A moment hierarchy for spins 1 on an 11-site fragment of the face-centred cubic lattice

All 11 sites have spin s = 1. H = Σ J Sᵢ·Sⱼ over 13 bonds:
J = 1 on 1–2, 1–3, 2–3, 3–5, 4–6, 4–7, 5–8, 6–7, 7–9, 8–10, 8–11, 9–10, 10–11
It has 177,147 states and 8 site symmetries. Enclose its ground-state energy E₀.

Bounds are rounded outwards (lower ones down, upper ones up). Gaps and percentages come from the printed bounds.

Luttinger–Tisza. As a matrix, J + diag(μ) ⪰ 0 for μ = 1 on {1,2,4,6,11} and 2 on {3,5,7,8,9,10}. Then H + ½Σ μSᵢ² is a sum of squares, and E₀ ≥ −½Σ μ s(s+1) = −½(5×1×2 + 6×2×2) ≥ −17.000. With s² instead, unentangled states have ⟨H⟩ ≥ −8.500.

Or split H into solvable pieces and their symmetry images, and add up the minima. S(A) sums the spins on the sites A:
  0.5 S(1,2,3)² ≥ 0; likewise S(4,6,7)²
  S₅·S(3,8) ≥ −1×(2 + 1) = −3; likewise S₉·S(7,10)
  0.5 S(8,10,11)² ≥ 0
Subtract the squares' s(s+1) terms, 4.5×2 = 9. So E₀ ≥ −2×3 − 9 = −15. Luttinger–Tisza's optimum would make S₅·S(3,8) ≈ −4.0, below its minimum.

From above, couple spins of sizes a and b to c (a ⊗ b → c), step by step. In a coupled state Sᵢ acts as gᵢS(A) (projection theorem), with g = 1 at first. Joining A to B adds the energy K times the product S(A)·S(B), where K = Σ J gᵢgⱼ over the bonds between them:
  Align S(3,8) to 2: g = 1/2.
  S₁ with S₂, 1 ⊗ 1 → 0: product (0 − 2 − 2)/2 = −2, K = 1, energy −2.
  S(3,8) with S₅, 2 ⊗ 1 → 1: product (2 − 6 − 2)/2 = −3, K = 2×1×(1/2) = 1, energy −3; g scales by (6 − 3)/2 = 3/2 and −1/2.
  S₄ with S₆, 1 ⊗ 1 → 1: product (2 − 2 − 2)/2 = −1, K = 1, energy −1; g scales by 1/2 and 1/2.
  S(3,5,8) with S₁₁, 1 ⊗ 1 → 1: product (2 − 2 − 2)/2 = −1, K = 1×(3/4) = 0.75, energy −0.75; g scales by 1/2 and 1/2.
  S(3,5,8,11) with S₉, 1 ⊗ 1 → 2: product (6 − 2 − 2)/2 = 1, K = 0, energy 0; g scales by 1/2 and 1/2.
  S(3,5,8,9,11) with S₁₀, 2 ⊗ 1 → 1: product (2 − 6 − 2)/2 = −3, K = 1×(3/16) + 1×(1/2) + 1×(1/4) = 0.9375, energy −2.8125; g scales by (6 − 3)/2 = 3/2 and −1/2.
  S(3,5,8,9,10,11) with S(4,6), 1 ⊗ 1 → 2: product (6 − 2 − 2)/2 = 1, K = 0, energy 0; g scales by 1/2 and 1/2.
  S(3,4,5,6,8,9,10,11) with S₇, 2 ⊗ 1 → 1: product (2 − 6 − 2)/2 = −3, K = 2×1×(1/4) + 1×(3/8) = 0.875, energy −2.625.
So E₀ ≤ −2 − 3 − 1 − 0.75 − 2.8125 − 2.625 = −12.1875, with S = 1 carried by S(3…11).

Matrix-product states of spin 1 keeping 10 and 30 multiplets (0.7 s) certify E₀ ≤ −12.975 and −12.975. From below, minimize ⟨H⟩ over moments that obey ⟨O†O⟩ ≥ 0 for O in a growing span of operators, and two commutator conditions that any ground state meets. Quadratics are Sᵢ·Sⱼ, Sᵢ×Sⱼ and the symmetric traceless tensors SᵢᵃSⱼᵇ (also with i = j). Gaps are relative to the best trial energy, −12.975:
  the identity and the 11 spins, which is Luttinger–Tisza with the best μ (21 moments, <0.1 s): E₀ ≥ −17.000, gap 31%
  + quadratics on the 13 bonds (147 moments, <0.1 s): E₀ ≥ −13.554, gap 4.5%
  + quadratics on 23 pairs within distance 2 (266 moments, 0.1 s): E₀ ≥ −13.427, gap 3.5%
  + quadratics on all 55 pairs (442 moments, 0.3 s): E₀ ≥ −13.358, gap 3.0%
  + ⟨[H, Sᵢ·Sⱼ×Sₖ]⟩ = 0 (442 moments, 0.3 s): E₀ ≥ −13.324, gap 2.7%
  + ⟨[O†, [H, O]]⟩ ≥ 0 (442 moments, 1 s): E₀ ≥ −13.284, gap 2.4%
  + Sᵢ(Sⱼ·Sₖ) and Sᵢ·Sⱼ×Sₖ on connected sites (908 moments, 2 s): E₀ ≥ −13.025, gap 0.39%
So −1.1841 ≤ E₀/11 ≤ −1.1795. Entanglement gains at least −8.5 + 12.975 = 4.475, and the enclosure's width, 0.05, is 1.1% of that.

The quadratics gain 3.642 in reaching −13.358. That bound falls to −13.464 (3% of the gain lost) without Sᵢ·Sⱼ, falls to −14.959 (44% of the gain lost) without Sᵢ×Sⱼ and falls to −13.395 (1% of the gain lost) without the tensors.

Uncertified mean ⟨Sᵢ·Sⱼ⟩ in the last relaxation (trial state in brackets), for 29 of the 55 pairs:
  distance 1: −1.012 (−1.000) on 2 pairs like 1–2, −0.817 (−0.821) on 4 pairs like 1–3, −1.263 (−1.264) on 2 pairs like 3–5, −1.483 (−1.480) on 2 pairs like 5–8, −0.172 (−0.119) on 8–10, −1.034 (−1.042) on 2 pairs like 8–11
  distance 2: 0.439 (0.445) on 4 pairs like 1–5
  distance 3: −0.403 (−0.419) on 4 pairs like 1–8
  distance 4: 0.069 (0.029) on 4 pairs like 1–10
  distance 5: −0.082 (−0.028) on 4 pairs like 1–9
The pieces' gap of 16% arises as the trial state's unrounded correlations give 0.5 S(1,2,3)² ≈ 0.36 against 0, S₅·S(3,8) ≈ −2.74 against −3 and 0.5 S(8,10,11)² ≈ 0.80 against 0.

With ⟨H⟩ at most the trial energy, quadratics and commutators certify that in any ground state ⟨Sᵢ·Sⱼ⟩ on 8–10 is in [−1.147, 0.475], which leaves its sign open. Likewise S(S+1) ≤ 4.4, so the total spin is at most 1.